Weighted clusters for a Kitaev–Γ-type model on a bond-depleted hyperkagome lattice, K = (1, 1, 1), Γ = 0.2

Spins 1/2 with Pauli matrices σ = (X, Y, Z) sit on an infinite hyperkagome lattice with 1/4 of its bonds removed. Its 3D cell has six sites (A1 to A3, B1 to B3), and B3(−1,0,0) is B3 shifted by (−1,0,0) cells. Each cell's nine bonds form three symmetry classes:
class 1, K₁ = 1: x-bond A1–B2; y-bond A3–B1; z-bond A2–B3 (making dimers)
class 2, K₂ = 1: x-bond B1–B3(−1,0,0); y-bond B2–B3(0,1,0); z-bond B1–B2(0,0,1) (making chains)
class 3, K₃ = 1: x-bond A2–A3; y-bond A1–A2; z-bond A1–A3 (making triangles)
H = Σ K σᵞᵢσᵞⱼ + Γ Σ (σᵅᵢσᵝⱼ + σᵝᵢσᵅⱼ) counts each bond once, with Γ = 0.2. Here γ is the bond's own axis, and α and β are the other two. Bound the ground-state energy per site, e.

Bounds are rounded outwards (lower ones down, upper ones up), and a tiny safety margin can shift even round values. Unless stated otherwise, gaps and percentages come from the printed numbers.

Let k₁, k₂, k₃ be the means of ⟨σᵞσᵞ⟩ over each class and g₁, g₂, g₃ those of ⟨σᵅσᵝ + σᵝσᵅ⟩ over each class. Then e = 0.5 k₁ + 0.5 k₂ + 0.5 k₃ + 0.1 g₁ + 0.1 g₂ + 0.1 g₃. A symmetry that permutes the bonds' axes permutes X, Y and Z with them, by a rotation that includes time reversal if the permutation is odd. One bond is diagonal in Bell states, with levels −1, −1, 0.6, 1.4. Term by term, e ≥ −(3/2) × 1 = −1.5000.

Any state bounds e from above. These repeat a unit along the given cell vectors, perhaps with commuting or disjoint gates on top, so that interval arithmetic can evaluate them on the infinite lattice.
optimized unit | repeated by | e ≤
six unentangled spins | (1,0,0) (0,1,0) (0,0,1) | −0.7 + 10⁻⁶
six spins with 9 commuting gates exp(−iθSᶻSᶻ), one a bond, in local axes | (1,0,0) (0,1,0) (0,0,1) | −0.8009
one 12-site cluster | (1,1,0) (1,0,1) (0,1,1) | −0.7890
one 15-site and one 9-site cluster joined by three 4-site and three 3-site gates | (2,1,0) (1,1,2) (0,1,0) | −0.8133

For Anderson's cluster bound, spread one cell's total couplings, 3 for k₁, 3 for k₂, 3 for k₃, 0.6 for g₁, 0.6 for g₂ and 0.6 for g₃, over the matching terms in a cluster, to make an operator W. Averaged over its symmetry copies, ⟨W⟩ = 6e in the ground state, so e ≥ λ/6 for its lowest eigenvalue λ. The weights can be tuned, and other terms added with weights that cancel over equivalent places, since neither changes that average. These are four of 26 clusters tried with tuned weights, each the best trade-off of bound and simplicity in its size range, except III, picked as a weaker contrast:
I, A1 with its three neighbours and two further sites: A1, A2, A3, B2, B3(0,1,0), B1(0,0,−1)
II, A1 with its three neighbours and four further sites: A1, A2, A3, B2, B3(0,1,0), B1(0,0,−1), B1, B3
III, B1 with its three neighbours and four further sites: B1, A3, B2(0,0,1), B3(−1,0,0), A1, A2, A2(−1,0,0), B2(−1,−1,0)
IV, a class-3 triangle with its three neighbours and three further sites: A1, A2, A3, B1, B2, B3, B1(1,0,0), B2(0,0,1), B3(0,1,0)

The table has certified lower bounds on e, with the number of free weights in brackets. The gap is from a row's best bound to the best trial state's energy, relative to that energy's magnitude, 0.8133.
cluster | sites | bonds by class | equal weights | tuned weights | added pair terms | gap | seconds
I | 6 | 1+2+3 | −0.9242 | −0.9055 (6) | −0.8975 (30) | 10% | 0.2
II | 8 | 3+2+3 | −0.9272 | −0.8821 (10) | −0.8724 (104) | 7.3% | 4
III | 8 | 2+3+3 | −0.9438 | −0.8873 (10) | −0.8704 (77) | 7.0% | 4
IV | 9 | 3+3+3 | −0.9821 | none free | none free | 21% | 0.4
On III, tuned weights close 43% of the gap from −0.9438 and added pair terms 13%. The 8 sites of III beat the 9 of IV by 0.1117.

Number the sites of II from 1 to 8. Each row's terms share its weight evenly.
for | terms | equal weight | mean in a ground state of that W | tuned weight
k₁ | 1–4 | 1 | −0.299 | 2.17
k₁ | 2–8 | 1 | −0.760 | 0.42
k₁ | 3–7 | 1 | −0.760 | 0.41
k₂ | 4–5 | 1.5 | −0.664 | 1.51
k₂ | 4–6 | 1.5 | −0.664 | 1.49
k₃ | 1–2 | 1 | −0.508 | 1.06
k₃ | 1–3 | 1 | −0.508 | 1.05
k₃ | 2–3 | 1 | −0.303 | 0.89
g₁ | 1–4 | 0.2 | −0.418 | 0.38
g₁ | 2–8 | 0.2 | −0.124 | 0.11
g₁ | 3–7 | 0.2 | −0.124 | 0.11
g₂ | 4–5 | 0.3 | −0.282 | 0.3
g₂ | 4–6 | 0.3 | −0.282 | 0.3
g₃ | 1–2 | 0.2 | −0.094 | 0.23
g₃ | 1–3 | 0.2 | −0.094 | 0.23
g₃ | 2–3 | 0.2 | −0.453 | 0.14
Equal weights let k₁ be −0.760 on 2–8 but −0.299 on the equivalent 1–4. Tuning gives these two terms the weights 0.42 and 2.2, and both means become −0.493 in a mixture of the tuned W's lowest states. With these rounded weights, interval Cholesky factorization proves W ≥ −5.2927, so e ≥ −0.8822. The table's −0.8821 comes from a separate certificate, with the weights tuned to seven decimals.

That optimum still tells apart operators that the lattice makes equivalent. Added terms equalize the sets (a), (b) and (c) in turn, each the best of up to four tried, using five of the 94 further free weights.
set | added terms | mean just before its turn | weight
(a) | Z₄Y₅ | 0.426 | 0.137
(a) | Z₄X₆ | 0.085 | −0.137
(b) | Y₁Y₄ | 0.285 | −0.027
(b) | X₂X₈ | 0.635 | 0.014
(b) | Z₃Z₇ | 0.636 | 0.013
(c) | Y₁Z₄ | −0.181 | 0.002
(c) | X₂Y₈ | 0.198 | 0.01
(c) | Z₃X₇ | −0.614 | −0.012
The 16 earlier weights are now 2.264, 0.369, 0.367, 1.514, 1.486, 1.062, 1.082, 0.856, 0.419, 0.085, 0.096, 0.309, 0.291, 0.211, 0.215, 0.174. With this rounding, W ≥ −5.2562, so e ≥ −0.8761, a gain of 0.0061. With unrounded weights, the three steps bring 72.6%, 14.7% and 12.7% of the gain. The table's −0.8724 comes from a separate certificate, with all 104 free weights tuned to seven decimals.

The best lower bound is the table's entry for III with added pair terms, whose certificate isn't printed. So −0.8704 ≤ e ≤ −0.8133, which is 0.1133 to 0.1704 below the unentangled state's −0.7. Diagonalizing 12 sites with periods (1,1,0) (1,0,1) (0,1,1) gives an uncertified −0.8275.
uncertified mean | optimum of cluster III | best trial state | difference × coefficient in e
k₁ | −0.5967 | −0.3511 | 0.1228
k₂ | −0.4999 | −0.5311 | −0.0156
k₃ | −0.5094 | −0.5131 | −0.0019
g₁ | −0.2557 | −0.5446 | −0.0289
g₂ | −0.2612 | −0.2917 | −0.0031
g₃ | −0.1571 | −0.3214 | −0.0164
The last column adds up to 0.0569, which differs from cluster III's gap of 0.0571 owing to rounding.

Retuning cluster II, without added terms, at other values of Γ gives these bounds, beside some of its uncertified means:
Γ | e ≥ | g₁ | g₂ | g₃
−0.4 | −0.9866 | 0.15 | 0.56 | 0.60
−0.2 | −0.8801 | 0.29 | 0.27 | 0.28
0 | −0.8228 | −0.001 | 0.01 | −0.002
0.4 | −0.9921 | −0.61 | −0.28 | −0.40
0.6 | −1.1373 | −0.78 | −0.35 | −0.46
1 | −1.5001 | −1.00 | −0.50 | −0.50
Used as a trial state at another Γ, the original ground state has energy e + (0.5 g₁ + 0.5 g₂ + 0.5 g₃)(Γ − 0.2), which can't be below that row's bound. Since e ≤ −0.8133, Γ = 0.6 gives 0.5 g₁ + 0.5 g₂ + 0.5 g₃ ≥ (−1.1373 + 0.8133)/0.4 ≥ −0.810 and Γ = 0 gives 0.5 g₁ + 0.5 g₂ + 0.5 g₃ ≤ (−0.8228 + 0.8133)/(−0.2) ≤ 0.048.